Slicing a valley into transverse oscillators

(a) A particle in two dimensions has H = −∇² + V with V = x⁴/2 − 2x + (x²/2 + 3)²y² (ħ²/2m = 1). E₀ is its lowest energy. Bound E₀ from below by solving for y at fixed x, and from above by a trial state.
(b) As in (a), with V = x⁴/2 − 3x + (x²/2 + 3)²y².
(c) As in (a), with V = x⁴/2 − 4x + (x²/2 + 3)²y².

Bounds are rounded outwards (lower ones down, upper ones up). Gaps and percentages come from the rounded numbers as printed.

(a) At fixed x the y oscillator has energy at least x²/2 + 3. So E₀ is at least the lowest level of a particle on the line, for which now V = x⁴/2 + x²/2 − 2x + 3. For real W(x), integrating ‖ψ′ + Wψ‖² by parts gives H = A†A + U, with A = d/dx + W and U = V + W′ − W². As A†A ≥ 0, E₀ ≥ inf U, and a number lies under U if the difference can be written with no negative term.

With W = ax², U = (1/2 − a²)x⁴ + x²/2 + (2a − 2)x + 3, and inf U is largest near a = 0.707. For W = 2x²/3,
  W′ = 4x/3 and W² = 4x⁴/9
  U = x⁴/18 + x²/2 − 2x/3 + 3
  U − 25/9 = x⁴/18 + x²/2 − 2x/3 + 2/9 = (1/2)(x − 2/3)² + x⁴/18 ≥ 0
so E₀ ≥ 25/9 > 2.777.

With W = bx + a, U = x⁴/2 + (1/2 − b²)x² − (2ab + 2)x − a² + b + 3, and inf U is largest near a = −0.840 and b = 1.19. For W = 6x/5 − 4/5,
  W′ = 6/5 and W² = 36x²/25 − 48x/25 + 16/25
  U = x⁴/2 − 47x²/50 − 2x/25 + 89/25
  U − 91/30 = x⁴/2 − 47x²/50 − 2x/25 + 79/150 = (1/2)(x² − 1)² + (3/50)(x − 2/3)² ≥ 0
so E₀ ≥ 91/30 > 3.033.

With W = kx² + bx + a, U = (1/2 − k²)x⁴ − 2bkx³ + (−2ak − b² + 1/2)x² + (−2ab + 2k − 2)x − a² + b + 3, and inf U is largest near a = −0.723, b = 0.887 and k = 0.400. For W = 2x²/5 + 9x/10 − 11/15,
  W′ = 4x/5 + 9/10 and W² = 4x⁴/25 + 18x³/25 + 67x²/300 − 33x/25 + 121/225
  U = 17x⁴/50 − 18x³/25 + 83x²/300 + 3x/25 + 1513/450
  U − 67/20 = (17/50)(x² − 18x/17 − 1/6)² + 3x²/340 + 1/360 ≥ 0
so E₀ ≥ 67/20 = 3.35.

Upper bound, in the plane. Under ψ², let x and y be independent Gaussians with variances α and β, and means x₀ and 0. The Gaussian has ⟨H⟩ = 1/(4α) + 1/(4β) + x₀⁴/2 + 3x₀²α + 3α²/2 − 2x₀ + β(x₀⁴/4 + 3x₀²α/2 + 3x₀² + 3α²/4 + 3α + 9), and α = 3/10, β = 3/20 and x₀ = 3/5 give E₀ ≤ 5/6 + 5/3 − 3381/5000 + 337257/200000 < 3.511.

So 3.350 ≤ E₀ ≤ 3.511, a gap of 3.2% of the zero-point energy (4.96). Numerically (uncertified) E₀ ≈ 3.4605. On the same scale the lower bounds 2.777, 3.033 and 3.350 miss it by 14%, 8.6% and 2.2%, and the upper by 1.0%. The problem on the line has its level near 3.4558, so slicing causes 4.3% of the best lower bound's miss.

(b) At fixed x the y oscillator has energy at least x²/2 + 3. So E₀ is at least the lowest level of a particle on the line, for which now V = x⁴/2 + x²/2 − 3x + 3.

With W = ax², U = (1/2 − a²)x⁴ + x²/2 + (2a − 3)x + 3, and inf U is largest near a = 0.640. For W = x²/2,
  W′ = x and W² = x⁴/4
  U = x⁴/4 + x²/2 − 2x + 3
  U − 7/4 = x⁴/4 + x²/2 − 2x + 5/4 = (x − 1)²[(1/4)(x + 1)² + 1] ≥ 0
so E₀ ≥ 7/4 = 1.75.

With W = bx + a, U = x⁴/2 + (1/2 − b²)x² − (2ab + 3)x − a² + b + 3, and inf U is largest near a = −1.16 and b = 1.30. For W = 6x/5 − 6/5,
  W′ = 6/5 and W² = 36x²/25 − 72x/25 + 36/25
  U = x⁴/2 − 47x²/50 − 3x/25 + 69/25
  U − 11/5 = x⁴/2 − 47x²/50 − 3x/25 + 14/25 = (x − 1)²[(1/2)(x + 1)² + 3/50] ≥ 0
so E₀ ≥ 11/5 = 2.2.

With W = kx² + bx + a, U = (1/2 − k²)x⁴ − 2bkx³ + (−2ak − b² + 1/2)x² + (−2ab + 2k − 3)x − a² + b + 3, and inf U is largest near a = −1.06, b = 0.871 and k = 0.473. For W = 12x²/25 + 43x/50 − 53/50,
  W′ = 24x/25 + 43/50 and W² = 144x⁴/625 + 516x³/625 − 139x²/500 − 2279x/1250 + 2809/2500
  U = 337x⁴/1250 − 516x³/625 + 389x²/500 − 271x/1250 + 6841/2500
  U − 543/200 = (337/1250)(x² − 516x/337 + 1/4)² + (26/4375)(x − 7/8)² + 1532x²/294875 ≥ 0
so E₀ ≥ 543/200 = 2.715.

Upper bound, in the plane. The Gaussian has ⟨H⟩ = 1/(4α) + 1/(4β) + x₀⁴/2 + 3x₀²α + 3α²/2 − 3x₀ + β(x₀⁴/4 + 3x₀²α/2 + 3x₀² + 3α²/4 + 3α + 9), and α = 7/24, β = 7/48 and x₀ = 3/4 give E₀ ≤ 6/7 + 12/7 − 2261/1536 + 257005/147456 < 2.843.

So 2.715 ≤ E₀ ≤ 2.843, a gap of 2.4% of the zero-point energy (5.36). Numerically (uncertified) E₀ ≈ 2.7875. On the same scale the lower bounds 1.750, 2.200 and 2.715 miss it by 19%, 11% and 1.4%, and the upper by 1.0%. The problem on the line has its level near 2.7815, so slicing causes 8.3% of the best lower bound's miss.

(c) At fixed x the y oscillator has energy at least x²/2 + 3. So E₀ is at least the lowest level of a particle on the line, for which now V = x⁴/2 + x²/2 − 4x + 3.

With W = ax², U = (1/2 − a²)x⁴ + x²/2 + (2a − 4)x + 3, and inf U is largest near a = 0.524. For W = x²/2,
  W′ = x and W² = x⁴/4
  U = x⁴/4 + x²/2 − 3x + 3
  U − 5/8 = x⁴/4 + x²/2 − 3x + 19/8 = (1/4)(x² − 4/3)² + (7/6)(x − 9/7)² + 1/504 ≥ 0
so E₀ ≥ 5/8 = 0.625.

With W = bx² + a, U = (1/2 − b²)x⁴ + (1/2 − 2ab)x² + (2b − 4)x + 3 − a², and inf U is largest near a = −0.622 and b = 0.707. For W = 7x²/10 − 3/5,
  W′ = 7x/5 and W² = 49x⁴/100 − 21x²/25 + 9/25
  U = x⁴/100 + 67x²/50 − 13x/5 + 66/25
  U − 11/8 = x⁴/100 + 67x²/50 − 13x/5 + 253/200 = (338/253)(x − 253/260)² + x⁴/100 + 51x²/12650 ≥ 0
so E₀ ≥ 11/8 = 1.375.

Upper bound, in the plane. The Gaussian has ⟨H⟩ = 1/(4α) + 1/(4β) + x₀⁴/2 + 3x₀²α + 3α²/2 − 4x₀ + β(x₀⁴/4 + 3x₀²α/2 + 3x₀² + 3α²/4 + 3α + 9), and α = 1/4, β = 3/20 and x₀ = 9/10 give E₀ ≤ 1 + 5/3 − 25707/10000 + 761679/400000 < 2.001.

So 1.375 ≤ E₀ ≤ 2.001, a gap of 11% of the zero-point energy (5.71). Numerically (uncertified) E₀ ≈ 1.9322. On the same scale the lower bounds 0.625 and 1.375 miss it by 23% and 9.8%, and the upper by 1.2%. The problem on the line has its level near 1.9250, so slicing causes 1.3% of the best lower bound's miss.